A one-dimensional mixture of four Bose gases and one Fermi gas with contact repulsion

Spinless particles fill an infinite line, with ħ = 1, total density 1 and pair potentials λc δ(x − x′). We bound the ground-state energy per particle, E, at λ = 0.05, 0.2, 0.5 and 2.

Species | Density | Mass | c with A | c with B | c with C | c with D | c with E
A (boson) | 0.1 | 1 | 6 | 2 | 1 | 0 | 1
B (boson) | 0.2 | 1 | 2 | 4 | 1 | 1 | 6
C (boson) | 0.3 | 1 | 1 | 1 | 3 | 1 | 1
D (boson) | 0.2 | 1 | 0 | 1 | 1 | 8 | 8
E (fermion) | 0.2 | 1 | 1 | 6 | 1 | 8 | –

Bounds on E and e(γ) are rounded outwards (lower ones down, upper ones up). Gaps come from the printed numbers.

A Lieb–Liniger gas of density n, inverse mass μ and coupling g has the energy density μn³e(γ)/2, with γ = g/(μn). Here e rises from γ at weak coupling to π²/3, and is enclosed from its integral equation, at the unrounded γ. The lowest state of any symmetry is bosonic, so this is a lower bound for any set of species that share μ and g. Split H into such pieces, where the μ's of those that hold a species add to at most its 1/mass, and the g's of those that hold a pair to at most its λc. The pieces' energies add to a lower bound. Like fermions never meet, so their coupling counts as ∞.

λ | Piece | n | μ | g | γ | e(γ) ≥ | Energy
0.05 | BCDE | 0.9 | 0.15 | 0.05 | 0.370 | 0.28352 | 0.01550
0.05 | ABE | 0.5 | 0.074 | 0.05 | 1.35 | 0.80009 | 0.00370
0.05 | AB | 0.3 | 0.37 | 0.05 | 0.450 | 0.33516 | 0.00167
0.05 | AC | 0.4 | 0.37 | 0.05 | 0.338 | 0.26184 | 0.00310
0.05 | BE | 0.4 | 0.054 | 0.05 | 2.31 | 1.1546 | 0.00200
0.05 | DE | 0.4 | 0.38 | 0.35 | 2.30 | 1.1507 | 0.01399
0.05 | A | 0.1 | 0.186 | 0.15 | 8.06 | 2.1524 | 0.00020
0.05 | C | 0.3 | 0.48 | 0.05 | 0.347 | 0.26814 | 0.00174
0.05 | E | 0.2 | 0.342 | ∞ | ∞ | 3.2898 | 0.00450
So E ≥ 0.0464. Unused coupling: BE 0.15.
0.2 | BCDE | 0.9 | 0.27 | 0.2 | 0.823 | 0.5493 | 0.0541
0.2 | ABE | 0.5 | 0.12 | 0.2 | 3.33 | 1.435 | 0.0108
0.2 | AB | 0.3 | 0.5 | 0.2 | 1.33 | 0.7923 | 0.0053
0.2 | AC | 0.4 | 0.38 | 0.2 | 1.32 | 0.7847 | 0.0095
0.2 | BE | 0.4 | 0.08 | 0.194 | 6.06 | 1.926 | 0.0049
0.2 | DE | 0.4 | 0.53 | 1.36 | 6.42 | 1.972 | 0.0334
0.2 | B | 0.2 | 0.03 | 0.006 | 1.00 | 0.6391 | 0.0001
0.2 | C | 0.3 | 0.35 | 0.2 | 1.90 | 1.016 | 0.0048
0.2 | D | 0.2 | 0.2 | 0.04 | 1.00 | 0.6391 | 0.0005
So E ≥ 0.123. Unused coupling: AA 0.6, BE 0.606, DE 0.04.
0.5 | BCDE | 0.9 | 0.36 | 0.5 | 1.54 | 0.8797 | 0.1154
0.5 | ABE | 0.5 | 0.15 | 0.5 | 6.67 | 2.003 | 0.0188
0.5 | AB | 0.3 | 0.43 | 0.5 | 3.88 | 1.558 | 0.0090
0.5 | AC | 0.4 | 0.409 | 0.5 | 3.06 | 1.366 | 0.0179
0.5 | BE | 0.4 | 0.0599 | 0.5 | 20.9 | 2.744 | 0.0053
0.5 | DE | 0.4 | 0.426 | 3.2 | 18.8 | 2.693 | 0.0367
0.5 | A | 0.1 | 0.011 | 1.5 | 1360 | 3.280 | 0.00002
0.5 | C | 0.3 | 0.231 | 0.5 | 7.22 | 2.066 | 0.0064
0.5 | D | 0.2 | 0.214 | 0.3 | 7.01 | 2.043 | 0.0017
0.5 | E | 0.2 | 0.0041 | ∞ | ∞ | 3.289 | 0.0001
So E ≥ 0.211. Unused coupling: BE 1.5, DE 0.3.
2 | BCDE | 0.9 | 0.73 | 2 | 3.04 | 1.363 | 0.3627
2 | ABE | 0.5 | 0.236 | 2 | 16.9 | 2.639 | 0.0389
2 | AB | 0.3 | 0.034 | 2 | 196 | 3.223 | 0.0015
2 | AC | 0.4 | 0.27 | 2 | 18.5 | 2.686 | 0.0232
2 | DE | 0.4 | 0.034 | 5.6 | 412 | 3.258 | 0.0035
2 | A | 0.1 | 0.46 | 6 | 130 | 3.191 | 0.0007
2 | D | 0.2 | 0.236 | 8.4 | 178 | 3.217 | 0.0030
So E ≥ 0.433. Unused coupling: BB 2, BE 8, CC 2, DE 8.4.

From above, a group of species shares one Lieb–Liniger wavefunction, with μ averaged over its particles and g over its pairs. Groups that overlap are independent, and add the mean field λc n n′ for each two of their species. Separate domains divide the line; n is then the density inside one, and its energy is weighted by its share.

λ | Group | Domain (share) | n | μ | g | γ | e(γ) ≤ | Energy
0.05 | A | 1 (1) | 0.1 | 1 | 0.3 | 3.00 | 1.353 | 0.00068
0.05 | B | 1 (1) | 0.2 | 1 | 0.2 | 1.00 | 0.6393 | 0.00256
0.05 | C | 1 (1) | 0.3 | 1 | 0.15 | 0.500 | 0.3660 | 0.00494
0.05 | D | 1 (1) | 0.2 | 1 | 0.4 | 2.00 | 1.051 | 0.00420
0.05 | E | 1 (1) | 0.2 | 1 | ∞ | ∞ | 3.290 | 0.01316
Mean field adds 0.04350, so E ≤ 0.0691.
0.2 | A | 1 (0.6) | 1/6 | 1 | 1.2 | 7.20 | 2.065 | 0.0029
0.2 | C | 1 (0.6) | 0.5 | 1 | 0.6 | 1.20 | 0.7334 | 0.0275
0.2 | E | 1 (0.6) | 1/3 | 1 | ∞ | ∞ | 3.290 | 0.0366
0.2 | B | 2 (0.4) | 0.5 | 1 | 0.8 | 1.60 | 0.9024 | 0.0226
0.2 | D | 2 (0.4) | 0.5 | 1 | 1.6 | 3.20 | 1.404 | 0.0351
Mean field adds 0.0567, so E ≤ 0.182.
0.5 | AB | 1 (0.47) | 30/47 | 1 | 5/3 | 2.61 | 1.245 | 0.0761
0.5 | D | 1 (0.47) | 20/47 | 1 | 4 | 9.40 | 2.267 | 0.0411
0.5 | C | 2 (0.53) | 30/53 | 1 | 1.5 | 2.65 | 1.256 | 0.0604
0.5 | E | 2 (0.53) | 20/53 | 1 | ∞ | ∞ | 3.290 | 0.0468
Mean field adds 0.0992, so E ≤ 0.324.
2 | AB | 1 (0.48) | 0.625 | 1 | 20/3 | 10.7 | 2.356 | 0.1380
2 | D | 1 (0.48) | 5/12 | 1 | 16 | 38.4 | 2.974 | 0.0516
2 | C | 2 (0.52) | 15/26 | 1 | 6 | 10.4 | 2.339 | 0.1168
2 | E | 2 (0.52) | 5/13 | 1 | ∞ | ∞ | 3.290 | 0.0487
Mean field adds 0.3974, so E ≤ 0.753.

Method | λ = 0.05 | λ = 0.2 | λ = 0.5 | λ = 2
E ≥, pieces of one species (0.05 s per λ) | 0.0255 | 0.043 | 0.058 | 0.075
E ≥, pieces of up to two species (0.1 s) | 0.0403 | 0.099 | 0.158 | 0.246
E ≥, pieces of up to three species (0.3 s) | 0.0462 | 0.121 | 0.204 | 0.384
E ≥, pieces of up to four species (0.3 s) | 0.0464 | 0.123 | 0.211 | 0.433
E ≥, pieces of up to five species (0.3 s) | 0.0464 | 0.123 | 0.211 | 0.433
E ≤, all independent | 0.0691 | 0.218 | 0.494 | 1.816
E ≤, one group | 1.6450 | 1.645 | 1.645 | 1.645
E ≤, all apart | 0.1772 | 0.412 | 0.684 | 1.183
E ≤, best grouping | 0.0691 | 0.182 | 0.324 | 0.753
best gap/upper bound | 33% | 32% | 35% | 42%